Four spin-½ fermions on a ring with a lattice of four wells

Four spin-½ fermions (ħ = m = 1) move in the continuum on a ring of circumference 12, with −6 ≤ x ≤ 6, in the potential v(x) = −2 cos(πx/1.5). They have the Rydberg-dressed repulsion w(r) = 2/[1 + (r/2)⁶] along the chord r = (12/π)|sin(πΔx/12)|. E is the lowest singlet without flux. What does a flux Φ of half a quantum do?

Bounds, including those on w and one-particle levels, are rounded outwards (lower ones down, upper ones up). Gaps come from the printed numbers.

The lowest one-particle levels are:
Φ | orbital | free wavenumber | energy to first order in v | certified at least
0 | 1 | 0 | 0 + 0 | −0.714
0 | 2, 3 | ±(1/6)π | 0.137 + 0 ± 0 | −0.676, −0.676
0 | 4, 5 | ±(1/3)π | 0.548 + 0 ± 1.000 | −0.634, 1.269
½ | 1, 2 | ±(1/12)π | 0.034 + 0 ± 0 | −0.704, −0.704
½ | 3, 4 | ±(1/4)π | 0.308 + 0 ± 0 | −0.647, −0.647
Dropping w gives E ≥ −2 × 0.714 − 2 × 0.676 = −2.780, and w ≥ w(12/π) ≥ 0.040 for each of six pairs raises that to −2.540.

A preliminary trial state gives E ≤ −0.95. Bazley's inequality w ≥ P[P(w + c)⁻¹P]⁻¹P − c holds for any projection P and shift c > 0. If P keeps the orbital products with energy under the cutoff −0.95 + 6c, all others stay at or above −0.95, and a finite matrix gives the bound. Projected singly, the pairs in the orbitals (1,1,2,2), even or odd under exchange, would trade means for harmonic means:
pair | number | ⟨w⟩ | 1/⟨1/(w + 0.05)⟩ − 0.05
(1,1) even | 1 | 0.718 | 0.173
(1,2) odd | 3 | 0.716 − 0.493 ≈ 0.223 | 0.092
(1,2) even | 1 | 0.716 + 0.493 ≈ 1.209 | 0.480
(2,2) even | 1 | 0.989 | 0.132
That configuration's mean energy is about −2.780 + 0.718 + 3 × 0.223 + 1.209 + 0.989 ≈ 0.805. The cutoff −0.65 keeps 40 singlets and gives −1.520.

Rayleigh–Ritz gives upper bounds, and gaps are relative to w's effect, 1.80.
c | cutoff | states | lower | upper | gap | time
0.05 | −0.65 | 40 | −1.52 | −0.94 | 32% | 40 ms
0.3 | 0.85 | 120 | −1.07 | −0.95 | 6.7% | 60 ms
0.7 | 3.25 | 384 | −0.992 | −0.976 | 0.89% | 0.16 s
1.5 | 8.05 | 1572 | −0.9812 | −0.9796 | 0.089% | 1.7 s
So −0.9812 ≤ E ≤ −0.9796.

The same method encloses the other states.
state | bound without w | main orbitals and weight | lower | upper | minus E
lowest triplet at Φ = 0 | −2.780 | degenerate | −0.9836 | −0.9777 | [−0.0040, 0.0035]
lowest quintet at Φ = 0 | −2.700 | degenerate | −0.97780 | −0.97745 | [0.00180, 0.00375]
lowest singlet at Φ = ½ | −2.816 | degenerate | −0.9839 | −0.9786 | [−0.0043, 0.0026]
lowest triplet at Φ = ½ | −2.759 | degenerate | −0.9835 | −0.9776 | [−0.0039, 0.0036]
lowest quintet at Φ = ½ | −2.702 | degenerate | −0.97777 | −0.97747 | [0.00183, 0.00373]
These enclosures do not resolve the ground state's shift. The ground state is a singlet or triplet at both fluxes.

Other repulsions give:
w | ground state at Φ = 0 | at Φ = ½ | shift
0.2/[1 + (r/2)⁶] | singlet [−2.55097, −2.55079] | singlet [−2.55496, −2.55476] | [−0.00417, −0.00379]
0.5/[1 + (r/2)⁶] | singlet [−2.27455, −2.27358] | singlet [−2.27489, −2.27395] | [−0.00131, 0.00060]
1/[1 + (r/2)⁶] | singlet or triplet [−1.8371, −1.8344] | singlet or triplet [−1.8372, −1.8345] | [−0.0028, 0.0026]
3/[1 + (r/2)⁶] | quintet or singlet or triplet [−0.159, −0.1400] | quintet or singlet or triplet [−0.158, −0.1402] | [−0.0180, 0.0188]